A lower bound from an effective Hamiltonian: one Si–C σ bond and two Si–H σ bonds of vinylsilane with its C2–Si bond stretched to 3.90 Å

Vinylsilane (C₂H₆Si, SMILES C=C[SiH3], with its heavy atoms numbered from the left), with its C2–Si bond stretched from 1.88 to 3.90 Å. Bond lengths in Å: Si–H7, Si–H9 1.47. We keep 6 electrons in 6 delocalized RHF/6-31G* orbitals, named by their main parts, and freeze the other 26. Filled in the mean field: 1 = σ(Si–H7) + σ(Si–H9), 2 = σ(Si–H7) − σ(Si–H9), 3 = σ(C2–Si). Empty: 4 = σ*(C2–Si), 5 = σ*(Si–H7) − σ*(Si–H9), 6 = σ*(Si–H7) + σ*(Si–H9).
H = Σ h_pq E_pq + ½ Σ (pq|rs) (E_pq E_rs − δ_qr E_ps), where E_pq = a†_p↑ a_q↑ + a†_p↓ a_q↓. It is defined by these rounded integrals, in millihartree, with h_pq = h_qp and (pq|rs) = (qp|rs) = (rs|pq). Any others are small, and are set to zero.
h11 = −2194, h22 = −2018, h33 = −1425, h44 = −1443, h55 = −1410, h66 = −1502, h13 = 30, h14 = 26, h16 = −92, h25 = 17, h34 = 227, h36 = −26, h46 = 43
(11|11) = 440, (11|22) = 421, (11|33) = 208, (11|44) = 247, (11|55) = 370, (11|66) = 424, (22|22) = 425, (22|33) = 199, (22|44) = 233, (22|55) = 376, (22|66) = 409, (33|33) = 346, (33|44) = 332, (33|55) = 216, (33|66) = 202, (44|44) = 340, (44|55) = 248, (44|66) = 238, (55|55) = 380, (55|66) = 366, (66|66) = 433
(12|12) = 153, (13|13) = 16, (14|14) = 23, (15|15) = 43, (16|16) = 74, (23|23) = 7, (24|24) = 10, (25|25) = 69, (26|26) = 74, (34|34) = 142, (35|35) = 13, (36|36) = 9, (45|45) = 18, (46|46) = 15, (56|56) = 77
(11|13) = −23, (11|14) = 5, (11|16) = 18, (11|25) = −27, (11|34) = −85, (11|36) = 10, (11|46) = −16, (22|13) = −25, (22|14) = 10, (22|16) = −18, (22|25) = −37, (22|34) = −78, (22|36) = 14, (22|46) = −17, (33|13) = 22, (33|14) = −16, (33|16) = 16, (33|25) = 20, (33|34) = 75, (44|13) = 20, (44|14) = −19, (44|16) = 27, (44|25) = 25, (44|34) = 44, (55|13) = −8, (55|14) = −6, (55|16) = −10, (55|34) = −82, (55|36) = 7, (55|46) = −11, (66|13) = −27, (66|14) = 12, (66|16) = 5, (66|25) = −44, (66|34) = −81, (66|36) = 10, (66|46) = −14
(12|15) = −35, (12|23) = −21, (12|24) = 16, (12|26) = −79, (12|35) = 31, (12|45) = −33, (12|56) = 95, (13|14) = −17, (13|16) = 8, (13|25) = 19, (13|34) = 4, (13|46) = −4, (14|16) = −11, (14|25) = −20, (14|34) = 13, (14|36) = −4, (14|46) = 9, (15|23) = 13, (15|24) = −14, (15|26) = 46, (15|56) = −40, (16|25) = 48, (16|34) = −14, (16|36) = −12, (16|46) = 10, (23|24) = −8, (23|26) = 16, (23|56) = −17, (24|26) = −14, (24|56) = 15, (25|34) = −10, (25|36) = −13, (25|46) = 11, (26|35) = −18, (26|45) = 17, (26|56) = −66, (34|46) = 5, (35|45) = −15, (35|56) = 18, (36|46) = −11, (45|56) = −19

The aim is a lower bound on the lowest singlet level of one symmetry from a small matrix. The search is for the few configurations that have to be treated exactly. The exact low levels and their states were computed first, by diagonalization. No proof relies on them, but they were used to pose the problem, and help to choose the symmetry, where to start, which bounds to try or keep and when to stop. A ket such as |22ud00⟩ is the normalized, spin-adapted configuration with those occupations n1, n2, …, where u and d are single electrons that raise and lower the running spin by ½ (Condon–Shortley phases, creators in orbital order). Numbers are shown rounded, so 0.00 need not be exactly zero, and bounds are rounded outwards. Any number whose inputs aren't all shown comes from unrounded values, and a list of the lowest or largest may stop within a tie.

Setting up
Every term of H conserves the parity of n2 + n5. E₁ ≤ E₂ ≤ … are the levels of H on the 95 singlet configurations of 6 electrons with n2 + n5 even.
Measure energies from ⟨222000|H|222000⟩ = 2h11 + 2h22 + 2h33 + (11|11) + (22|22) + (33|33) + 4(11|22) + 4(11|33) + 4(22|33) − 2(12|12) − 2(13|13) − 2(23|23) = −2·2194 − 2·2018 − 2·1425 + 440 + 425 + 346 + 4·421 + 4·208 + 4·199 − 2·153 − 2·16 − 2·7 = −7103. The mean field of |222000⟩, F_pq = h_pq + Σ_r n_r [(pq|rr) − ½(pr|rq)], has F11 = −665, F22 = −513, F33 = −288, F44 = 6, F55 = 389 and F66 = 411, with the rest at most 2 in size.
The lowest diagonal energies:
  |222000⟩ at 0
  ⟨220200|H|220200⟩ = 2F44 − 2F33 + (33|33) + (44|44) − 4(33|44) + 2(34|34) = 2·6 + 2·288 + 346 + 340 − 4·332 + 2·142 = 230 (σ(C2–Si)² → σ*(C2–Si)²)
  ⟨22ud00|H|22ud00⟩ = F44 − F33 − (33|44) + 2(34|34) = 6 + 288 − 332 + 2·142 = 246 (σ(C2–Si) → σ*(C2–Si))
  ⟨u22d00|H|u22d00⟩ = F44 − F11 − (11|44) + 2(14|14) = 6 + 665 − 247 + 2·23 = 470
  |22u00d⟩ at 515

Round 1
Gershgorin's theorem, with positive weights w, comes from a square (w_g c_f ± w_f c_g)² in the amplitudes of each two coupled configurations. Outside a chosen model space, it puts H above the diagonal matrix G_f = H_ff − R_f/w_f, with R_f = Σ |H_fg| w_g over the others outside. If the model space has m configurations, then by min-max level m + 1 is at least the lowest row G_f.
Take |222000⟩ as the model space. To reach a target t, start at w = 1 and keep raising each weight to the first whole number above R_f/(H_ff − t).
Take the target t = −90, the best for the fold below of ten that were tried, each raised by bisection as far as limited weights allow. 15 rows fall short, the worst needing 700/320 = 2.2 for |220200⟩, 798/336 = 2.4 for |22ud00⟩ and 1211/718 = 1.7 for |2udud0⟩. The weights settle at 8 for |220200⟩ and |22ud00⟩; 6 for |u22d00⟩, |u2d200⟩ and |2udud0⟩; 2 to 5 for 74 more; 1 elsewhere. For example:
  |22ud00⟩: 246 − (42·8 to |220200⟩ + 94·3 to |ududud⟩ + 2060 to 36 others)/8 = −89
Let i and j run over a model space, and on the span of the other configurations let H be at least a diagonal matrix with entries b_f > e. Completing the square in their amplitudes folds them into the effective Hamiltonian M_ij = H_ij − Σ_f H_if H_fj/(b_f − e) (Löwdin's partitioning). As H − e has no more negative eigenvalues than M − e, and M falls as e rises, level k is at least the lesser of e and M's k-th eigenvalue.
Fold into |222000⟩, with b_f = G_f and e = −217. This e is a round value near the best one, which was found numerically. The largest terms:
  |220200⟩: coupling 142; H_ff = 230, b_f − e = 152
  |202002⟩: coupling 74; H_ff = 1218, b_f − e = 365
  |ud20ud⟩: coupling −94; H_ff = 1546, b_f − e = 518
  |022002⟩: coupling 74; H_ff = 1477, b_f − e = 448
Then:
  M11 = 0 − 142²/152 − 94²/518 − 74²/365 − … = −218.7
So E₁ ≥ −218.7.
A configuration with the coupling v to M's eigenvector costs the bound v²/(b_f − e), against a second-order estimate of v²/(H_ff − e). Moving it into the model space should save about the difference, but moving in a low configuration may instead raise every b_f.
Candidates:
  |22ud00⟩: H_ff = 246, v = 1.4, cost 0.016, estimate 0.004
  |220200⟩: H_ff = 230, v = 142, cost 133, estimate 45
  |ud20ud⟩: H_ff = 1546, v = −94, cost 17, estimate 5.0
Moving in each one, with a new scan of the targets for each:
  |22ud00⟩, with t = −50: E₁ ≥ −217
  |220200⟩, with t = −80: E₁ ≥ −168
  |ud20ud⟩, with t = −90: E₁ ≥ −232

Round 2
Take |222000⟩ and |220200⟩ as the model space.
Take the target t = −80. 14 rows fall short, the worst needing 756/326 = 2.3 for |22ud00⟩, 915/550 = 1.7 for |u22d00⟩ and 1201/708 = 1.7 for |2udud0⟩. The weights settle at 8 for |22ud00⟩; 6 for |u22d00⟩, |u2d200⟩ and |2udud0⟩; 5 for |22u00d⟩, |u2du0d⟩ and |2uudd0⟩; 2 to 4 for 70 more; 1 elsewhere. For example:
  |22ud00⟩: 246 − (94·3 to |ududud⟩ + 74·3 to |20ud02⟩ + 1840 to 35 others)/8 = −47
Fold into |222000⟩ and |220200⟩, with b_f = G_f and e = −168. The largest terms:
  |202002⟩: couplings 74, 0; H_ff = 1218, b_f − e = 343
  |200220⟩: couplings 0, 69; H_ff = 1461, b_f − e = 256
  |200202⟩: couplings 0, 74; H_ff = 1450, b_f − e = 202
  |ud20ud⟩: couplings −94, 0; H_ff = 1546, b_f − e = 508
  |ud02ud⟩: couplings 0, −94; H_ff = 1765, b_f − e = 208
Then:
  M11 = 0 − 94²/508 − 74²/343 − 74²/386 − … = −96.5
  M22 = 230 − 94²/208 − 74²/202 − 69²/256 − … = 94.3
  M12 = 142 − 17·24/170 − 17·17/152 + 18·7.1/116 + … = 135.6
M's lower triangle:
  |222000⟩: −96.46
  |220200⟩: 135.58, 94.3
Its eigenvalues are −166.85 and 164.7. So E₁ ≥ −168.
The eigenvector for E₁ is (0.89, −0.46). Candidates:
  |22ud00⟩: H_ff = 246, v = 20.8, cost 3.6, estimate 1.0
  |202002⟩: H_ff = 1218, v = 66, cost 13, estimate 3.1
  |u22d00⟩: H_ff = 470, v = 1.4, cost 0.019, estimate 0.003
  |ud20ud⟩: H_ff = 1546, v = −83.4, cost 14, estimate 4.1
  |022002⟩: H_ff = 1477, v = 66, cost 11, estimate 2.6
Moving in each pair, with a new scan of the targets for each:
  |22ud00⟩ and |202002⟩, with t = 0.3 H_ff − 220: E₁ ≥ −152
  |22ud00⟩ and |u22d00⟩, with t = 0.3 H_ff − 200: E₁ ≥ −156
  |22ud00⟩ and |ud20ud⟩, with t = −20: E₁ ≥ −153
  |22ud00⟩ and |022002⟩, with t = −20: E₁ ≥ −148
  |202002⟩ and |u22d00⟩, with t = 0.2 H_ff − 110: E₁ ≥ −158
  |202002⟩ and |ud20ud⟩, with t = −70: E₁ ≥ −145
  |202002⟩ and |022002⟩, with t = −70: E₁ ≥ −158
  |u22d00⟩ and |ud20ud⟩, with t = 0.3 H_ff − 210: E₁ ≥ −173
  |u22d00⟩ and |022002⟩, with t = 0.2 H_ff − 120: E₁ ≥ −161
  |ud20ud⟩ and |022002⟩, with t = −70: E₁ ≥ −163

Round 3
Take |222000⟩, |220200⟩, |202002⟩ and |ud20ud⟩ as the model space.
Take the target t = −70. 14 rows fall short, the worst needing 756/316 = 2.4 for |22ud00⟩, 895/540 = 1.7 for |u22d00⟩ and 1198/698 = 1.7 for |2udud0⟩. The weights settle at 8 for |22ud00⟩; 6 for |u22d00⟩, |u2d200⟩ and |2udud0⟩; 5 for |22u00d⟩, |u2du0d⟩ and |2uudd0⟩; 2 to 4 for 67 more; 1 elsewhere. For example:
  |22ud00⟩: 246 − (94·3 to |ududud⟩ + 74·3 to |20ud02⟩ + 1798 to 35 others)/8 = −42
Fold into |222000⟩, |220200⟩, |202002⟩ and |ud20ud⟩, with b_f = G_f and e = −145. The largest terms:
  |2u20d0⟩: couplings 1.4, 0, −93, −34; H_ff = 664, b_f − e = 136
  |202020⟩: couplings 69, 0, 77, 142; H_ff = 1243, b_f − e = 338
  |200202⟩: couplings 0, 74, 142, 0; H_ff = 1450, b_f − e = 392
  |u2200d⟩: couplings 1.4, 0, 112, 33; H_ff = 800, b_f − e = 328
  |ud02ud⟩: couplings 0, −94, 0, 142; H_ff = 1765, b_f − e = 398
  |022002⟩: couplings 74, 0, 153, 142; H_ff = 1477, b_f − e = 818
Then:
  M11 = 0 − 69²/338 − 74²/818 − 31²/200 − … = −53.0
  M22 = 230 − 94²/398 − 42²/103 − 69²/304 − … = 127.5
  M33 = 1218 − 93²/136 − 142²/392 − 112²/328 − … = 962.9
  M44 = 1546 − 142²/338 − 142²/398 − 144²/561 − … = 1298.1
  M34 = 144 − 77·142/338 − 153·142/818 − 93·34/136 + … = 56.7
M's lower triangle:
  |222000⟩: −53.04
  |220200⟩: 135.44, 127.5
  |202002⟩: 44.0, −25.2, 962.93
  |ud20ud⟩: −150.9, 33.7, 56.7, 1298.1
Its eigenvalues are −143.9, 198.5, 958.5 and 1322.4. So E₁ ≥ −145.

A trial state for E₁
Let ψ be the normalized lowest state in a trial space of selected configurations, with the mean μ (an upper bound), the residual r = (H − μ)ψ and the variance σ² = |r|². Select |222000⟩, |220200⟩, |202002⟩ and |ud20ud⟩. Then μ = −76.5 and σ² = 21800. Here ψ = 0.90|222000⟩ − 0.42|220200⟩ − 0.06|202002⟩ + 0.06|ud20ud⟩.

Result
So E₁ lies in [−145, −76.5], a window of 68.5. Diagonalization gives E₁ = −94.2 and E₂ = 199 (computed).

A second case: one Si–C σ bond and two Si–H σ bonds of vinylsilane

Vinylsilane (C₂H₆Si, SMILES C=C[SiH3], with its heavy atoms numbered from the left). Bond lengths in Å: C2–Si 1.88; Si–H7, Si–H9 1.47. We keep 6 electrons in 6 delocalized RHF/6-31G* orbitals, named by their main parts, and freeze the other 26. Filled in the mean field: 1 = σ(Si–H7) + σ(Si–H9) + σ(C2–Si), 2 = σ(Si–H7) + σ(Si–H9) − σ(C2–Si), 3 = σ(Si–H7) − σ(Si–H9). Empty: 4 = σ*(C2–Si), 5 = σ*(Si–H7) − σ*(Si–H9), 6 = σ*(C2–Si) − σ*(Si–H7) − σ*(Si–H9).
Now H has these integrals:
h11 = −2403, h22 = −2194, h33 = −2132, h44 = −1581, h55 = −1537, h66 = −1659, h12 = 9, h14 = 41, h16 = 142, h24 = −18, h26 = 45, h35 = −22, h46 = −26
(11|11) = 420, (11|22) = 399, (11|33) = 352, (11|44) = 372, (11|55) = 348, (11|66) = 385, (22|22) = 397, (22|33) = 343, (22|44) = 370, (22|55) = 334, (22|66) = 368, (33|33) = 424, (33|44) = 306, (33|55) = 373, (33|66) = 396, (44|44) = 383, (44|55) = 322, (44|66) = 335, (55|55) = 381, (55|66) = 362, (66|66) = 425
(12|12) = 132, (13|13) = 86, (14|14) = 45, (15|15) = 30, (16|16) = 57, (23|23) = 79, (24|24) = 64, (25|25) = 28, (26|26) = 49, (34|34) = 18, (35|35) = 67, (36|36) = 66, (45|45) = 19, (46|46) = 51, (56|56) = 76
(11|12) = −45, (11|16) = −29, (11|24) = −19, (11|26) = −24, (11|35) = 13, (11|46) = 32, (22|12) = −42, (22|14) = 18, (22|16) = −5, (22|24) = −24, (22|26) = −24, (22|35) = −2, (22|46) = 22, (33|12) = 78, (33|14) = −26, (33|16) = −6, (33|24) = 17, (33|26) = 36, (33|35) = −37, (33|46) = −38, (44|12) = −50, (44|14) = 23, (44|16) = −16, (44|24) = −10, (44|26) = −40, (44|35) = 27, (44|46) = 26, (55|12) = 26, (55|14) = −29, (55|16) = −11, (55|24) = 15, (55|26) = 20, (55|46) = −14, (66|12) = 39, (66|14) = −13, (66|16) = −26, (66|24) = 3, (66|26) = 10, (66|35) = −32, (66|46) = −15
(12|14) = −24, (12|16) = −11, (12|24) = 52, (12|26) = 42, (12|35) = −40, (12|46) = −71, (13|15) = −4, (13|23) = 78, (13|25) = −35, (13|34) = −27, (13|36) = 49, (13|45) = 3, (13|56) = −73, (14|16) = 16, (14|24) = −24, (14|26) = −29, (14|46) = 11, (15|23) = −17, (15|25) = 14, (15|36) = −30, (15|45) = −20, (15|56) = 14, (16|24) = −34, (16|26) = 19, (16|35) = −34, (23|25) = −34, (23|34) = −21, (23|36) = 56, (23|45) = 14, (23|56) = −70, (24|26) = 10, (24|35) = 11, (24|46) = −38, (25|34) = 16, (25|36) = −37, (25|45) = −5, (25|56) = 39, (26|35) = −37, (26|46) = −25, (34|36) = −20, (34|45) = 3, (34|56) = 27, (35|46) = 26, (36|45) = 17, (36|56) = −57, (45|56) = −9

The aim is a lower bound on the lowest singlet level of one symmetry from a small matrix. The search is for the few configurations that have to be treated exactly. Again the exact levels and states were used to pose the problem, and help to choose the symmetry, where to start, which bounds to try or keep and when to stop.

Setting up
Every term of H conserves the parity of n3 + n5. E₁ ≤ E₂ ≤ … are the levels of H on the 95 singlet configurations of 6 electrons with n3 + n5 even.
Measure energies from ⟨222000|H|222000⟩ = 2h11 + 2h22 + 2h33 + (11|11) + (22|22) + (33|33) + 4(11|22) + 4(11|33) + 4(22|33) − 2(12|12) − 2(13|13) − 2(23|23) = −2·2403 − 2·2194 − 2·2132 + 420 + 397 + 424 + 4·399 + 4·352 + 4·343 − 2·132 − 2·86 − 2·79 = −8435. The mean field of |222000⟩ has F11 = −699, F22 = −524, F33 = −483, F44 = 388, F55 = 448 and F66 = 467, with the rest at most 1 in size.
The lowest diagonal energies:
  |222000⟩ at 0
  ⟨2u2d00|H|2u2d00⟩ = F44 − F22 − (22|44) + 2(24|24) = 388 + 524 − 370 + 2·64 = 670
  ⟨22u0d0|H|22u0d0⟩ = F55 − F33 − (33|55) + 2(35|35) = 448 + 483 − 373 + 2·67 = 692
  ⟨2u200d|H|2u200d⟩ = F66 − F22 − (22|66) + 2(26|26) = 467 + 524 − 368 + 2·49 = 721

Round 1
Take |222000⟩ as the model space.
Take the target t = 0.2 H_ff − 100, the best for the fold below of ten that were tried, each raised by bisection as far as limited weights allow. 32 rows fall short, the worst needing 1032/636 = 1.6 for |2u2d00⟩, 1028/677 = 1.5 for |2u200d⟩ and 2080/1386 = 1.5 for |ud2u0d⟩. The weights settle at 29 for |2u2d00⟩ and |2u200d⟩; 26 for |220002⟩ and |ud2u0d⟩; 3 to 25 for 90 more. For example:
  |2u2d00⟩: 670 − (54·25 to |202u0d⟩ + 56·24 to |220u0d⟩ + 15739 to 36 others)/29 = 34
Solving numerically puts the best energy e for the fold below near −128. For comparison, first take e = 0.
Fold into |222000⟩, with b_f = 0.2 H_ff − 100 and e = 0. The largest terms:
  |220020⟩: coupling 67; H_ff = 1309, b_f − e = 162
  |220002⟩: coupling 66; H_ff = 1297, b_f − e = 159
  |2ud0ud⟩: coupling 74; H_ff = 1416, b_f − e = 183
  |202200⟩: coupling 64; H_ff = 1252, b_f − e = 150
Then:
  M11 = 0 − 74²/183 − 67²/162 − 66²/159 − … = −218.2
So E₁ ≥ −218.2. As e falls from 0, M rises at the rate Σ H_1f²/(b_f − e)² = 1.2 at first, so the two meet below −218/2.20 = −99, rounded up.
Fold into |222000⟩, with b_f = 0.2 H_ff − 100 and e = −128. The largest terms:
  |220020⟩: coupling 67; H_ff = 1309, b_f − e = 290
  |220002⟩: coupling 66; H_ff = 1297, b_f − e = 287
  |2ud0ud⟩: coupling 74; H_ff = 1416, b_f − e = 311
  |202200⟩: coupling 64; H_ff = 1252, b_f − e = 278
Then:
  M11 = 0 − 74²/311 − 67²/290 − 66²/287 − … = −128.75
So E₁ ≥ −128.8.
Candidates:
  |220020⟩: H_ff = 1309, v = 67, cost 15, estimate 3.1
  |2u2d00⟩: H_ff = 670, v = −1.4, cost 0.012, estimate 0.0025
  |2u200d⟩: H_ff = 721, v = 0, cost 0, estimate 0
  |2ud0ud⟩: H_ff = 1416, v = 74, cost 18, estimate 3.5
Moving in each one, with a new scan of the targets for each:
  |220020⟩, with t = 0.2 H_ff − 80: E₁ ≥ −116
  |2u2d00⟩, with t = 0.2 H_ff − 70: E₁ ≥ −121
  |2u200d⟩, with t = 110: E₁ ≥ −117
  |2ud0ud⟩, with t = 0.2 H_ff − 60: E₁ ≥ −116

Round 2
Take |222000⟩ and |220020⟩ as the model space.
Take the target t = 0.2 H_ff − 80. 30 rows fall short, the worst needing 1032/616 = 1.7 for |2u2d00⟩, 1028/657 = 1.6 for |2u200d⟩ and 2080/1366 = 1.5 for |ud2u0d⟩. The weights settle at 34 for |2u2d00⟩; 33 for |2u200d⟩; 30 for |ud2u0d⟩; 29 for |202u0d⟩; 28 for |u22d00⟩; 3 to 27 for 88 more. For example:
  |2u2d00⟩: 670 − (54·29 to |202u0d⟩ + 56·27 to |220u0d⟩ + 17700 to 36 others)/34 = 59
Fold into |222000⟩ and |220020⟩, with b_f = 0.2 H_ff − 80 and e = −116. The largest terms:
  |220002⟩: couplings 66, 76; H_ff = 1297, b_f − e = 295
  |2ud0ud⟩: couplings 74, −103; H_ff = 1416, b_f − e = 319
  |202020⟩: couplings 28, 79; H_ff = 1442, b_f − e = 324
  |u2d0ud⟩: couplings 64, −112; H_ff = 1581, b_f − e = 352
  |ud2020⟩: couplings −20, −110; H_ff = 1725, b_f − e = 381
Then:
  M11 = 0 − 74²/319 − 66²/295 − 64²/286 − … = −110.5
  M22 = 1309 − 112²/352 − 103²/319 − 110²/381 − … = 1067.1
  M12 = 67 + 74·103/319 + 64·112/352 − 66·76/295 + … = 73.2
M's lower triangle:
  |222000⟩: −110.5
  |220020⟩: 73.2, 1067.1
Its eigenvalues are −115.0 and 1071.6. So E₁ ≥ −116.
The eigenvector for E₁ is (1.00, −0.06). Candidates:
  |2u2d00⟩: H_ff = 670, v = −1.4, cost 0.012, estimate 0.0025
  |2u200d⟩: H_ff = 721, v = 0, cost 0, estimate 0
  |2ud0ud⟩: H_ff = 1416, v = 80, cost 20, estimate 4.2
  |202200⟩: H_ff = 1252, v = 64, cost 14, estimate 3.0
  |u2d0ud⟩: H_ff = 1581, v = 71, cost 14, estimate 3.0
Moving in each pair, with a new scan of the targets for each:
  |2u2d00⟩ and |2u200d⟩, with t = 0.2 H_ff − 10: E₁ ≥ −100
  |2u2d00⟩ and |2ud0ud⟩, with t = 0.2 H_ff − 20: E₁ ≥ −96
  |2u2d00⟩ and |202200⟩, with t = 0.2 H_ff − 30: E₁ ≥ −97
  |2u2d00⟩ and |u2d0ud⟩, with t = 0.2 H_ff − 10: E₁ ≥ −96
  |2u200d⟩ and |2ud0ud⟩, with t = 130: E₁ ≥ −95
  |2u200d⟩ and |202200⟩, with t = 0.2 H_ff − 30: E₁ ≥ −96
  |2u200d⟩ and |u2d0ud⟩, with t = 130: E₁ ≥ −95
  |2ud0ud⟩ and |202200⟩, with t = 0.2 H_ff − 30: E₁ ≥ −89
  |2ud0ud⟩ and |u2d0ud⟩, with t = 0.2 H_ff − 20: E₁ ≥ −96
  |202200⟩ and |u2d0ud⟩, with t = 0.2 H_ff − 30: E₁ ≥ −93

Round 3
Take |222000⟩, |220020⟩, |2ud0ud⟩ and |202200⟩ as the model space.
Take the target t = 0.2 H_ff − 30. 27 rows fall short, the worst needing 984/566 = 1.7 for |2u2d00⟩, 875/584 = 1.5 for |22u0d0⟩ and 938/607 = 1.5 for |2u200d⟩. The weights settle at 33 for |2u2d00⟩; 29 for |2u200d⟩; 28 for |202u0d⟩; 27 for |220u0d⟩ and |ud2u0d⟩; 26 for |u22d00⟩ and |2udud0⟩; 3 to 25 for 84 more. For example:
  |2u2d00⟩: 670 − (56·27 to |220u0d⟩ + 54·28 to |202u0d⟩ + 15408 to 34 others)/33 = 111
Fold into |222000⟩, |220020⟩, |2ud0ud⟩ and |202200⟩, with b_f = 0.2 H_ff − 30 and e = −89. The largest terms:
  |220002⟩: couplings 66, 76, −103, 0; H_ff = 1297, b_f − e = 318
  |202020⟩: couplings 28, 79, −103, 19; H_ff = 1442, b_f − e = 347
  |202002⟩: couplings 49, 0, −103, 51; H_ff = 1430, b_f − e = 345
  |u2d0ud⟩: couplings 64, −112, 107.5, 0; H_ff = 1581, b_f − e = 375
  |ud2020⟩: couplings −20, −110, 82, 0; H_ff = 1725, b_f − e = 404
  |022200⟩: couplings 45, 0, 0, 132; H_ff = 1579, b_f − e = 375
Then:
  M11 = 0 − 66²/318 − 64²/375 − 63²/380.5 − … = −74.0
  M22 = 1309 − 112²/375 − 110²/404 − 76²/318 − … = 1113.5
  M33 = 1416 − 103²/318 − 107.5²/375 − 103²/345 − … = 1163.7
  M44 = 1252 − 132²/375 − 108²/380.5 − 74²/220 − … = 1025.6
  M23 = −103 + 112·107.5/375 + 76·103/318 + 79·103/347 + … = −18.0
M's lower triangle:
  |222000⟩: −74.0
  |220020⟩: 50.6, 1113.5
  |2ud0ud⟩: 107.8, −18.0, 1163.7
  |202200⟩: 58.5, −18.4, 30.4, 1025.6
Its eigenvalues are −88.4, 1018.7, 1113.3 and 1185.3. So E₁ ≥ −89.

A trial state for E₁
Select |222000⟩, |220020⟩, |2ud0ud⟩ and |202200⟩. Then μ = −11.07 and σ² = 27600. Here ψ = 1.00|222000⟩ − 0.06|2ud0ud⟩ − 0.05|220020⟩ − 0.05|202200⟩.

Result
So E₁ lies in [−89, −11], a window of 78. Diagonalization gives E₁ = −30.9 and E₂ = 615 (computed).